Weighted clusters for the transverse-field Ising antiferromagnet on the simplex-decorated CdSO₄ net, J = (1, 1, 1, 1, 1), h = 0.6

Spins 1/2 with Pauli matrices X, Y, Z sit on the infinite CdSO₄ net with every site replaced by a fully connected group of sites, one for each of its bonds. Its 3D cell has eight sites (A1 to A4, B1 to B4), and A2(1,0,0) is A2 shifted by (1,0,0) cells. Each cell's 16 bonds form five symmetry classes:
class 1, J₁ = 1: A1–B1, A1–B2, A2–B1, A2–B2, A3–B3, A3–B4, A4–B3, A4–B4 (making squares)
class 2, J₂ = 1: A1–A2, A3–A4 (making dimers)
class 3, J₃ = 1: B1–B2, B3–B4 (making dimers)
class 4, J₄ = 1: A1–A2(1,0,0), A3–A4(0,−1,0) (making dimers)
class 5, J₅ = 1: B1–B3, B2–B4(0,0,1) (making dimers)
H = Σ J ZᵢZⱼ − h Σ Xᵢ counts each bond once, with h = 0.6. Bound the ground-state energy per site, e.

Bounds are rounded outwards (lower ones down, upper ones up), and a tiny safety margin can shift even round values. Gaps and percentages come from the printed numbers.

Let z₁, z₂, z₃, z₄, z₅ be the means of ⟨ZZ⟩ over each class and x(A), x(B) those of ⟨X⟩ over each letter's sites. Then e = z₁ + 0.25 z₂ + 0.25 z₃ + 0.25 z₄ + 0.25 z₅ − 0.3 x(A) − 0.3 x(B). A site's X term anticommutes with its half of its bonds, of norm 2 at an A site and 2 at a B site. Their squares add, so e ≥ −(1/2)√(0.6² + 2²) − (1/2)√(0.6² + 2²) ≥ −2.0881.

Any state bounds e from above. These repeat a unit along the given cell vectors, perhaps with commuting or disjoint gates on top, so that interval arithmetic can evaluate them on the infinite lattice.
optimized unit | repeated by | e ≤
eight unentangled spins | (1,0,0) (0,1,0) (0,0,1) | −1.09 + 10⁻⁶
eight spins with 16 commuting gates exp(−iθSᶻSᶻ), one a bond, in local axes | (1,0,0) (0,1,0) (0,0,1) | −1.0934
one 16-site cluster | (1,1,0) (1,0,−1) (1,−1,0) | −1.0929
one 16-site cluster joined by three 4-site and one 3-site gate | (1,0,0) (0,1,0) (0,0,2) | −1.0939

For Anderson's cluster bound, spread one cell's total couplings, 8 for z₁, 2 for z₂, 2 for z₃, 2 for z₄, 2 for z₅, −2.4 for x(A) and −2.4 for x(B), over the matching terms in a cluster, to make an operator W. Averaged over its symmetry copies, ⟨W⟩ = 8e in the ground state, so e ≥ λ/8 for its lowest eigenvalue λ. The weights can be tuned, and other terms added with weights that cancel over equivalent places, since neither changes that average. These are five of 35 clusters tried with tuned weights, each the best trade-off of bound and simplicity in its size range, except IV, picked as a weaker contrast:
I, a tetrahedron with its four neighbours: A1, A2, B1, B2, A1(−1,0,0), A2(1,0,0), B3, B4(0,0,1)
II, a tetrahedron with its four neighbours and two further sites: A1, A2, B1, B2, A1(−1,0,0), A2(1,0,0), B3, B4(0,0,1), A1(1,0,0), A2(−1,0,0)
III, B1 with its four neighbours and six further sites: B1, B3, B2, B4, B4(0,0,1), A1, A2, A3, A4, A1(−1,0,0), A2(1,0,0)
IV, a triangle with its four neighbours and four further sites: A2, B1, B2, A1, A1(−1,0,0), A2(1,0,0), A2(−1,0,0), B3, B4(0,0,1), B4, B3(0,0,1)
V, a tetrahedron with its four neighbours and six further sites: A1, A2, B1, B2, A1(−1,0,0), A2(1,0,0), B3, B4(0,0,1), B4, B3(0,0,1), A3, A4, A3(0,0,1), A4(0,0,1)

The table has certified lower bounds on e, with the number of free weights in brackets. The gap is from a row's best bound to the best trial state's energy, relative to that energy's magnitude, 1.0939.
cluster | sites | bonds by class | equal weights | tuned weights | added pair terms | added three-site terms | gap | seconds
I | 8 | 4+1+1+2+2 | −1.1396 | −1.1114 (2) | none free | none free | 1.6% | 0.2
II | 10 | 4+3+1+2+2 | −1.4371 | −1.1111 (4) | −1.1100 (9) | −1.1092 (23) | 1.4% | 1
III | 11 | 8+2+2+2+2 | −1.1453 | −1.1078 (12) | −1.1061 (45) | not run | 1.1% | 3
IV | 11 | 4+2+3+2+2 | −1.6719 | −1.1111 (10) | −1.1090 (42) | not run | 1.4% | 10
V | 14 | 12+3+3+2+2 | −1.1633 | −1.1060 (8) | −1.1054 (25) | not run | 1.1% | 32
On V, tuned weights close 83% of the gap from −1.1633 and added pair terms 0.86%.

Number the sites of I from 1 to 8. Each row's terms share its weight evenly.
for | terms | equal weight | mean in a ground state of that W | tuned weight
z₁ | 1–3, 1–4, 2–3, 2–4 | 8 | −0.304 | 8
z₂ | 1–2 | 2 | −0.304 | 2
z₃ | 3–4 | 2 | −0.304 | 2
z₄ | 1–6, 2–5 | 2 | −0.769 | 2
z₅ | 3–7, 4–8 | 2 | −0.769 | 2
x(A) | 1, 2 | −1.2 | 0.373 | −2
x(A) | 5, 6 | −1.2 | 0.626 | −0.4
x(B) | 3, 4 | −1.2 | 0.373 | −2
x(B) | 7, 8 | −1.2 | 0.626 | −0.4
Equal weights let x(B) be 0.373 on site 3 but 0.626 on the equivalent site 7. Tuning gives these two terms the weights −1.0 and −0.20, and both means become 0.427 in a mixture of the tuned W's lowest states. With these rounded weights, interval Cholesky factorization proves W ≥ −8.8908, so e ≥ −1.1114.

The best lower bound is the table's entry for V with added pair terms, whose certificate isn't printed. So −1.1054 ≤ e ≤ −1.0939, which is 0.0039 to 0.0154 below the unentangled state's −1.09. Diagonalizing 16 sites with periods (1,1,0) (1,−1,0) (0,0,1) gives an uncertified −1.1039.
uncertified mean | optimum of cluster V | best trial state | difference × coefficient in e
z₁ | −0.2762 | −0.0054 | 0.2708
z₂ | −0.3140 | −0.8898 | −0.1440
z₃ | −0.3172 | −0.8895 | −0.1431
z₄ | −0.8504 | −0.8929 | −0.0106
z₅ | −0.8537 | −0.8927 | −0.0098
x(A) | 0.4216 | 0.3287 | 0.0279
x(B) | 0.3959 | 0.3292 | 0.0200
The last column adds up to 0.0112, which differs from cluster V's gap of 0.0115 owing to rounding.

Retuning cluster III, without added terms, at other values of h gives these bounds, beside some of its uncertified means:
h | e ≥ | x(A) | x(B)
0 | −1.0001 | 0.00 | 0.00
0.2 | −1.0102 | 0.10 | 0.10
0.4 | −1.0434 | 0.24 | 0.23
0.8 | −1.2100 | 0.61 | 0.59
1 | −1.3433 | 0.73 | 0.72
1.4 | −1.6615 | 0.85 | 0.85
Used as a trial state at another h, the original ground state has energy e + (−0.5 x(A) − 0.5 x(B))(h − 0.6), which can't be below that row's bound. Since e ≤ −1.0939, h = 0.8 gives 0.5 x(A) + 0.5 x(B) ≤ (−1.2100 + 1.0939)/(−0.2) ≤ 0.581 and h = 0.4 gives 0.5 x(A) + 0.5 x(B) ≥ (−1.0434 + 1.0939)/0.2 ≥ 0.252.